He₅⁹⁺ as a square pyramid: a lower bound from the local energy, built term by term

An electron moves around these fixed nuclei, with positions (x, y, z) in bohr:
  1: charge 2 at (0, 0, 0.392)
  2: charge 2 at (0.495, 0, −0.098)
  3: charge 2 at (0, 0.495, −0.098)
  4: charge 2 at (−0.495, 0, −0.098)
  5: charge 2 at (0, −0.495, −0.098)
E is the ground-state energy. In atomic units, without the constant repulsion between the nuclei, H = −∇²/2 + V, where V is the sum over the nuclei of −(charge)/(distance from the nucleus). Write Δ for ∇².
A variational calculation with many Gaussians gives E ≈ −14.67 (computed). The task is to prove a lower bound without a basis set.

Terms that are alike share a coefficient, and are written as sums:
  Σ is over all the nuclei
  Σ_A is over nucleus 1
  Σ_B is over nuclei 2, 3, 4 and 5
  Σ_L is over the pairs (2, 3), (2, 5), (3, 4) and (4, 5), 0.70 apart
  Σ_M is over the pairs (2, 4) and (3, 5), 0.99 apart
  Σ_T is over the triples (1, 2, 3), (1, 2, 5), (1, 3, 4) and (1, 4, 5)
Inside a sum, a, b and d are the electron's distances from the first, second and third nucleus. So |∇a| = 1 and Δa = 2/a, and c = ∇a·∇b is the cosine of the angle between the directions to the two nuclei. Also r² = x² + y² + z².

The local energy of φ = exp(−S) is
  W = Hφ/φ = V + ΔS/2 − |∇S|²/2.
For any state ψ, integration by parts gives ⟨ψ|H − W|ψ⟩ = ∫|∇ψ − ψ∇φ/φ|²/2 ≥ 0, so E ≥ inf W (Barta's inequality). Here S must be finite inside the region. It may have cusps, but no kink across a surface, which would add a delta function to W. W is concave in the coefficients of S, so optimizing them is a convex problem with one constraint for each configuration, and only a few constraints are active. Adding a multiple of f to S changes W at the rate Δf/2 − ∇S·∇f. It can raise the best bound by at most its coefficient times the sum of these rates, weighted by the active constraints' Lagrange multipliers. Limits are for ε → 0⁺. Where W diverges, the constraint is that its leading coefficient is not negative, and the rates are those of that coefficient. The rates use the printed coefficients. Multipliers and optimized values are only computed. The multipliers add up to 1, apart from those where W diverges, and negligible ones are left out. “Proved” means that W ≥ the bound was verified for all configurations by interval arithmetic on boxes, with 1/r as a coordinate far away, and with each pole bounded through its coefficient. Proved bounds are rounded down, and the gaps and their percentages come from the bounds and E as printed.

Start with S = α Σ_A(a) + β Σ_B(a), a product of orbitals on all the nuclei. W's poles at the nuclei must not be negative, so α ≥ 2 and β ≥ 2. But far away all the ∇a are parallel, so |∇S|² tends to at least 100, and the best bound is only −50. S needs each cusp only near its own nucleus.

Each new term comes from a scan of simple ones, with additive constants sized from the variational calculation. Every candidate in turn is added, with all the coefficients roughly optimized, and one is picked by how close its bound comes to the computed E, with a penalty for a long formula. The other candidates shown are sampled afterwards, favouring those that gain, but leaving out any that beat it or nearly tie. Pairs of the candidates shown are tried too, though some may be skipped. A pair is kept only if it looks clearly better than those tried that include the term picked and have no tiny coefficient. The search also tries dropping a term that it added earlier, or changing any additive constant in it. These tries are reported only when they are adopted.

Round 1. About 160 candidates are tried for a term γf, including these:
  f = Σ_M((a − b)²), Δf = Σ_M(12 − 4a/b − 4b/a − 4c).
  f = Σ_L(1/(0.5 + ab)), Δf = Σ_L(−2a/(b(0.5 + ab)²) − 2b/(a(0.5 + ab)²) − 2c/(0.5 + ab)² + 2a²/(0.5 + ab)³ + 2b²/(0.5 + ab)³ + 4abc/(0.5 + ab)³).
  f = Σ_B(a²/(1 + a)), Δf = Σ_B(6/(1 + a) − 6a/(1 + a)² + 2a²/(1 + a)³).
  f = ln(Σ(exp(−2.5a))), for which, with m for the sum, ∇m = Σ((−2.5 exp(−2.5a))∇a), Δm = Σ((6.25 − 5/a) exp(−2.5a)) and Δf = Δm/m − |∇m|²/m².
With all the coefficients optimized again:
  f | best γ | bound
  Σ_M((a − b)²) | −0.59 | −18.5
  Σ_L(1/(0.5 + ab)) | −0.65 | −18.9
  Σ_B(a²/(1 + a)) | −4.1 | −19.8
  ln(Σ(exp(−2.5a))) | −1.1 | −15.1
Keep ln(Σ(exp(−2.5a))), so that S = α Σ_A(a) + β Σ_B(a) + γ ln(Σ(exp(−2.5a))).
With γ = −1.14, β = 0.303 and α = 0.45, E ≥ −15.09 is proved, which leaves a gap of 0.42 to the computed E.
At the optimum, the active constraints are:
  (1) (0, 0, −0.27), 0.52 from nuclei 2, 3, 4 and 5: multiplier 0.59
  (2) (0, 0, 0.57), 0.18 from nucleus 1: multiplier 0.33
  (3) (0, 0.62, −0.14), 0.13 from nucleus 3: multiplier 0.08

Round 2. About 140 candidates are tried for a term δf, including these:
  f = 1/(0.5 + r²), Δf = 8r²/(0.5 + r²)³ − 6/(0.5 + r²)².
  f = Σ_T(ln(a² + b² + d²)).
  f = √(0.5 + r²), Δf = 3/√(0.5 + r²) − r²/((0.5 + r²)√(0.5 + r²)).
  f = ln(Σ(1/(1 + a)²)), for which, with m for the sum, ∇m = Σ((−2/(1 + a)³)∇a), Δm = Σ(6/(1 + a)⁴ − 4/(a(1 + a)³)) and Δf = Δm/m − |∇m|²/m².
With all the coefficients optimized again:
  f | rates at (1), (2), (3) | weighted sum | best δ | bound
  1/(0.5 + r²) | −4.2, 4.7, 4.9 | −0.54 | −0.026 | −15.07
  Σ_T(ln(a² + b² + d²)) | 7.3, −20, −23 | −4.1 | −0.0048 | −15.06
  √(0.5 + r²) | 1.16, −1.09, −1.41 | 0.21 | 2.1 | −14.86
  ln(Σ(1/(1 + a)²)) | −0.12, 1.0, −0.33 | 0.23 | 0.68 | −14.97
Keep √(0.5 + r²), so that S = α Σ_A(a) + β Σ_B(a) + γ ln(Σ(exp(−2.5a))) + δ√(0.5 + r²).
With δ = 2, γ = −1.356, β = −0.1 and α = 0.02, E ≥ −14.862 is proved, which leaves a gap of 0.19.
At the optimum, the active constraints are:
  (1) (0.335, 0.335, 0.089), 0.42 from nuclei 2 and 3: multiplier 0.97
  (2) (0, 0.54, −0.11), 0.047 from nucleus 3: multiplier 0.03
  (3) (ε, 0, 0.392), on nucleus 1: εW → α − 1.47γ − 2 (to three digits), multiplier 0.076

Round 3. About 130 candidates are tried for a term ηf, including these:
  f = Σ_L((a − b)²/(a + b)²), Δf = Σ_L(4(a − b)/(a(a + b)²) − 4(a − b)/(b(a + b)²) + 4(1 − c)/(a + b)² − 4(a − b)²/(a(a + b)³) − 4(a − b)²/(b(a + b)³) + 12(1 + c)(a − b)²/(a + b)⁴).
  f = Σ_T(ln(a² + b² + d²)).
  f = ln(Σ(1/(1 + a)²)).
  f = ln(1.5 Σ_A(exp(−4a)) + Σ_B(exp(−4a))).
With all the coefficients optimized again:
  f | rates at (1), (2), (3) | weighted sum | best η | bound
  Σ_L((a − b)²/(a + b)²) | 3.59, −121, 0 | −0.15 | no gain (meaning under about 1% of what is left to gain)
  Σ_T(ln(a² + b² + d²)) | −1.8, −20, 0 | −2.3 | −0.0063 | −14.844
  ln(Σ(1/(1 + a)²)) | 0.48, −12, −0.84 | 0.042 | 0.26 | −14.850
  ln(1.5 Σ_A(exp(−4a)) + Σ_B(exp(−4a))) | 3.1, −54, −3.4 | 1.1 | 0.13 | −14.768
Keep ln(1.5 Σ_A(exp(−4a)) + Σ_B(exp(−4a))), so that S = α Σ_A(a) + β Σ_B(a) + γ ln(Σ(exp(−2.5a))) + δ√(0.5 + r²) + η ln(1.5 Σ_A(exp(−4a)) + Σ_B(exp(−4a))).
With η = 0.13, δ = 2.4, γ = −1.74, β = −0.2746 and α = −0.053, E ≥ −14.772 is proved, which leaves a gap of 0.10.
At the optimum, the active constraints are:
  (1) (0.3, 0.3, −0.1), 0.36 from nuclei 2 and 3: multiplier 0.46
  (2) (0.13, 0.13, 0.27), 0.22 from nucleus 1: multiplier 0.28
  (3) (0.7, 0, −0.26), 0.26 from nucleus 2: multiplier 0.25
  (4) (0, 0, −0.92), 0.96 from nuclei 2, 3, 4 and 5: multiplier 0.01

Round 4. About 120 candidates are tried for a term ζf, including these:
  f = x²y²/(0.2 + r²)², Δf = 2x²/(0.2 + r²)² + 2y²/(0.2 + r²)² − 44x²y²/(0.2 + r²)³ + 24r²x²y²/(0.2 + r²)⁴.
  f = ln(0.5 Σ_A(exp(−4a)) + Σ_B(exp(−4a))).
  f = x²y²/(0.05 + r²)², Δf = 2x²/(0.05 + r²)² + 2y²/(0.05 + r²)² − 44x²y²/(0.05 + r²)³ + 24r²x²y²/(0.05 + r²)⁴.
  f = Σ_T(ln(a² + b² + d²)).
  f = z/√(0.05 + r²), Δf = 3r²z/((0.05 + r²)²√(0.05 + r²)) − 5z/((0.05 + r²)√(0.05 + r²)).
  f = Σ_M((a − b)²).
With all the coefficients optimized again:
  f | rates at (1), (2), (3), (4) | weighted sum | best ζ | bound
  x²y²/(0.2 + r²)² | −1.6, 0.093, 0.85, 0 | −0.50 | −0.049 | −14.757
  ln(0.5 Σ_A(exp(−4a)) + Σ_B(exp(−4a))) | −0.023, −1.4, 3.7, 13 | 0.65 | 0.088 | −14.731
  x²y²/(0.05 + r²)² | −4.8, 0.087, 1.3, 0 | −1.9 | −0.013 | −14.752
  Σ_T(ln(a² + b² + d²)) | 2.0, 19, −25, −24 | −0.25 | no gain
  z/√(0.05 + r²) | 1.7, −6.3, 1.6, 1.4 | −0.57 | −0.012 | −14.765
  Σ_M((a − b)²) | −1.3, 3.1, −3.6, 2.1 | −0.61 | −0.025 | −14.759
Keep ln(0.5 Σ_A(exp(−4a)) + Σ_B(exp(−4a))), so that S = α Σ_A(a) + β Σ_B(a) + γ ln(Σ(exp(−2.5a))) + δ√(0.5 + r²) + η ln(1.5 Σ_A(exp(−4a)) + Σ_B(exp(−4a))) + ζ ln(0.5 Σ_A(exp(−4a)) + Σ_B(exp(−4a))).
With ζ = 0.09, η = 0.11, δ = 2.3, γ = −1.906, β = −0.272 and α = −0.124, E ≥ −14.733 is proved, which leaves a gap of 0.063.
At the optimum, the active constraints are:
  (1) (0.07, 0.73, −0.23), 0.28 from nucleus 3: multiplier 0.36
  (2) (0.34, 0.16, −0.02), 0.24 from nucleus 2: multiplier 0.28
  (3) (0.13, 0.13, 0.23), 0.25 from nucleus 1: multiplier 0.22
  (4) (0.24, 0.24, 0.08), 0.39 from nuclei 2 and 3: multiplier 0.14

Round 5. About 120 candidates are tried for a term κf, including these:
  f = Σ_M((a − b)²).
  f = Σ_T(abd/(a + b + d)²).
  f = Σ_L((a − b)²/(a + b)²).
  f = Σ_T(abd/(a + b + d)³).
  f = Σ_A(1/(0.5 + a²)), Δf = Σ_A(8a²/(0.5 + a²)³ − 6/(0.5 + a²)²).
With all the coefficients optimized again:
  f | rates at (1), (2), (3), (4) | weighted sum | best κ | bound
  Σ_M((a − b)²) | −3.7, −1.1, 3.4, 0.75 | −0.79 | −0.018 | −14.724
  Σ_T(abd/(a + b + d)²) | −1.1, 0.36, 0.55, −0.12 | −0.19 | −0.13 | −14.714
  Σ_L((a − b)²/(a + b)²) | 5.0, 0.26, 2.9, 4.4 | 3.1 | 0.0031 | −14.724
  Σ_T(abd/(a + b + d)³) | −0.19, −0.048, −0.10, −0.41 | −0.16 | −0.13 | −14.719
  Σ_A(1/(0.5 + a²)) | 3.7, −0.43, −7.2, −1.7 | −0.61 | −0.0073 | −14.729
Keep Σ_T(abd/(a + b + d)²), so that S = α Σ_A(a) + β Σ_B(a) + γ ln(Σ(exp(−2.5a))) + δ√(0.5 + r²) + η ln(1.5 Σ_A(exp(−4a)) + Σ_B(exp(−4a))) + ζ ln(0.5 Σ_A(exp(−4a)) + Σ_B(exp(−4a))) + κ Σ_T(abd/(a + b + d)²).
With κ = −0.13, ζ = 0.1, η = 0.096, δ = 2.1, γ = −1.912, β = −0.2346 and α = −0.078, E ≥ −14.716 is proved, which leaves a gap of 0.046.

In all, S = −0.078 Σ_A(a) − 0.2346 Σ_B(a) − 1.912 ln(Σ(exp(−2.5a))) + 2.1√(0.5 + r²) + 0.096 ln(1.5 Σ_A(exp(−4a)) + Σ_B(exp(−4a))) + 0.1 ln(0.5 Σ_A(exp(−4a)) + Σ_B(exp(−4a))) − 0.13 Σ_T(abd/(a + b + d)²)
gives E ≥ −14.716. The gap is 0.31% of the binding energy, −E.